An SU(N) antiferromagnet on a graph of six sites and ten bonds

Each site has one of N colours A, B, …, and Pᵢⱼ swaps two sites. Enclose the lowest eigenvalue E₀ of
  (a) H = 2P₁₂ + 2P₁₃ + P₂₃ + 2P₂₄ + 3P₂₅ + 3P₂₆ + 2P₃₄ + 3P₃₅ + 3P₃₆ + 3P₅₆, with N = 3
  (b) H = P₁₂ + P₁₃ + P₂₃ + P₂₄ + P₂₅ + P₂₆ + P₃₄ + P₃₅ + P₃₆ + P₅₆, with N = 3
  (c) H = P₁₂ + P₁₃ + P₂₃ + P₂₄ + P₂₅ + P₂₆ + P₃₄ + P₃₅ + P₃₆ + 3P₅₆, with N = 3
  (d) H = 2P₁₂ + 4P₁₃ + 2P₂₃ + 4P₂₄ + P₂₅ + 2P₂₆ + 2P₃₄ + 2P₃₅ + P₃₆ + P₅₆, with N = 4

Bounds are rounded outwards (lower ones down, upper ones up). Percentages come from the rounded numbers as printed.

(a) Each swap is ±1, so E₀ ≥ −24. A group of sites is classified by Young diagrams of at most N rows, written by their row lengths. The sum of the swaps of a new site with the group equals the content of the new box, its column minus its row (Jucys and Murphy). Too few colours forbid the lowest contents. All the swaps within a group add up to the sum of its contents. The swaps of two new sites with a group add up to their two contents minus their own swap, which must be 1 if their boxes share a row and −1 if they share a column. Split H into the left sides of
  2(P₁₂ + P₂₄ + P₂₅ + P₂₆ + P₁₃ + P₃₄ + P₃₅ + P₃₆) ≥ −8: adding 2 and 3 to {1, 4, 5, 6} gives at least 0 − 1 + 1 from (2, 1, 1), −2 − 1 − 1 from (2, 2), 0 − 2 − 1 from (3, 1), −1 + 0 − 1 from (4)
  P₂₃ + P₂₅ + P₂₆ + P₃₅ + P₃₆ + P₅₆ ≥ −2: the narrowest diagram has contents 0, −1, −2, 1
  2P₅₆ ≥ −2
The shared terms add up: 2 + 1 = 3 for P₅₆, P₂₅, P₂₆, P₃₅, P₃₆. So E₀ ≥ −12.

For an upper bound, take the antisymmetric states of colours ABC on sites 1, 2 and 4; ABC on sites 3, 5 and 6. A swap is −1 within a group, and between groups its mean is the chance that the two colours agree. So ⟨H⟩ = 2·(−1) + 2·(1/3) + 1/3 + 2·(−1) + 3·(1/3) + 3·(1/3) + 2·(1/3) + 3·(−1) + 3·(−1) + 3·(−1) = −28/3 ≤ −9.3333.

Hence −12 ≤ E₀ ≤ −9.3333, a gap of 15% of the trial energy's depth below the spectrum's mean (at 8). Numerically (uncertified) E₀ ≈ −12.0000, so the upper bound has all of the slack.

(b) Each swap is ±1, so E₀ ≥ −10. Split H into the left sides of
  P₁₂ + P₁₃ + P₂₄ + P₃₄ ≥ −2: adding 1 and 4 to {2, 3} gives at least 1 − 2 − 1 from (1, 1), −1 + 0 − 1 from (2)
  P₂₃ + P₂₅ + P₂₆ + P₃₅ + P₃₆ + P₅₆ ≥ −2: the narrowest diagram has contents 0, −1, −2, 1
So E₀ ≥ −4.

For an upper bound, take the antisymmetric states of colours ABC on sites 1, 2 and 4; ABC on sites 3, 5 and 6. So ⟨H⟩ = −1 + 1/3 + 1/3 − 1 + 1/3 + 1/3 + 1/3 − 1 − 1 − 1 = −10/3 ≤ −3.3333.

Hence −4 ≤ E₀ ≤ −3.3333, a gap of 10% of the trial energy's depth below the spectrum's mean (at 10/3). Numerically E₀ ≈ −4.0000, so the upper bound has all of the slack.

(c) Each swap is ±1, so E₀ ≥ −12. Split H into the left sides of
  P₁₂ + P₁₃ + P₂₄ + P₃₄ ≥ −2: adding 1 and 4 to {2, 3} gives at least 1 − 2 − 1 from (1, 1), −1 + 0 − 1 from (2)
  P₂₃ + P₂₅ + P₂₆ + P₃₅ + P₃₆ + P₅₆ ≥ −2: the narrowest diagram has contents 0, −1, −2, 1
  2P₅₆ ≥ −2
Here 2 + 1 = 3 for P₅₆. So E₀ ≥ −6.

For an upper bound, take the antisymmetric states of colours ABC on sites 1, 2 and 4; ABC on sites 3, 5 and 6. So ⟨H⟩ = −1 + 1/3 + 1/3 − 1 + 1/3 + 1/3 + 1/3 − 1 − 1 + 3·(−1) = −16/3 ≤ −5.3333.

Hence −6 ≤ E₀ ≤ −5.3333, a gap of 7.1% of the trial energy's depth below the spectrum's mean (at 4). Numerically E₀ ≈ −6.0000, so the upper bound has all of the slack.

(d) Each swap is ±1, so E₀ ≥ −21. Split H into the left sides of
  P₁₂ + P₂₃ + P₂₄ + P₂₆ ≥ −3: site 2's box has content at least 1 − N = −3
  P₁₂ + P₂₄ + P₂₅ + P₂₆ + P₁₃ + P₃₄ + P₃₅ + P₃₆ ≥ −4: adding 2 and 3 to {1, 4, 5, 6} gives at least 1 + 2 − 1 from (1, 1, 1, 1), 0 − 3 − 1 from (2, 1, 1), −2 − 1 − 1 from (2, 2), −2 − 3 + 1 from (3, 1), −1 + 0 − 1 from (4)
  P₁₃ + P₂₃ + P₃₄ + P₃₅ ≥ −3: site 3's box has content at least −3
  2P₁₃ + 2P₂₄ + P₅₆ ≥ −5
Here 2 + 1 + 1 = 4 for P₁₃, P₂₄; 1 + 1 = 2 for P₁₂, P₂₃, P₂₆, P₃₄, P₃₅. So E₀ ≥ −15.

For an upper bound, take the antisymmetric states of colours ABCD on sites 1, 2, 3 and 4; AB on sites 5 and 6. So ⟨H⟩ = 2·(−1) + 4·(−1) + 2·(−1) + 4·(−1) + 1/4 + 2·(1/4) + 2·(−1) + 2·(1/4) + 1/4 − 1 = −27/2 = −13.5.

Hence −15 ≤ E₀ ≤ −13.5, a gap of 8.0% of the trial energy's depth below the spectrum's mean (at 21/4). Numerically E₀ ≈ −14.1154, so the lower bound has 59% of the slack.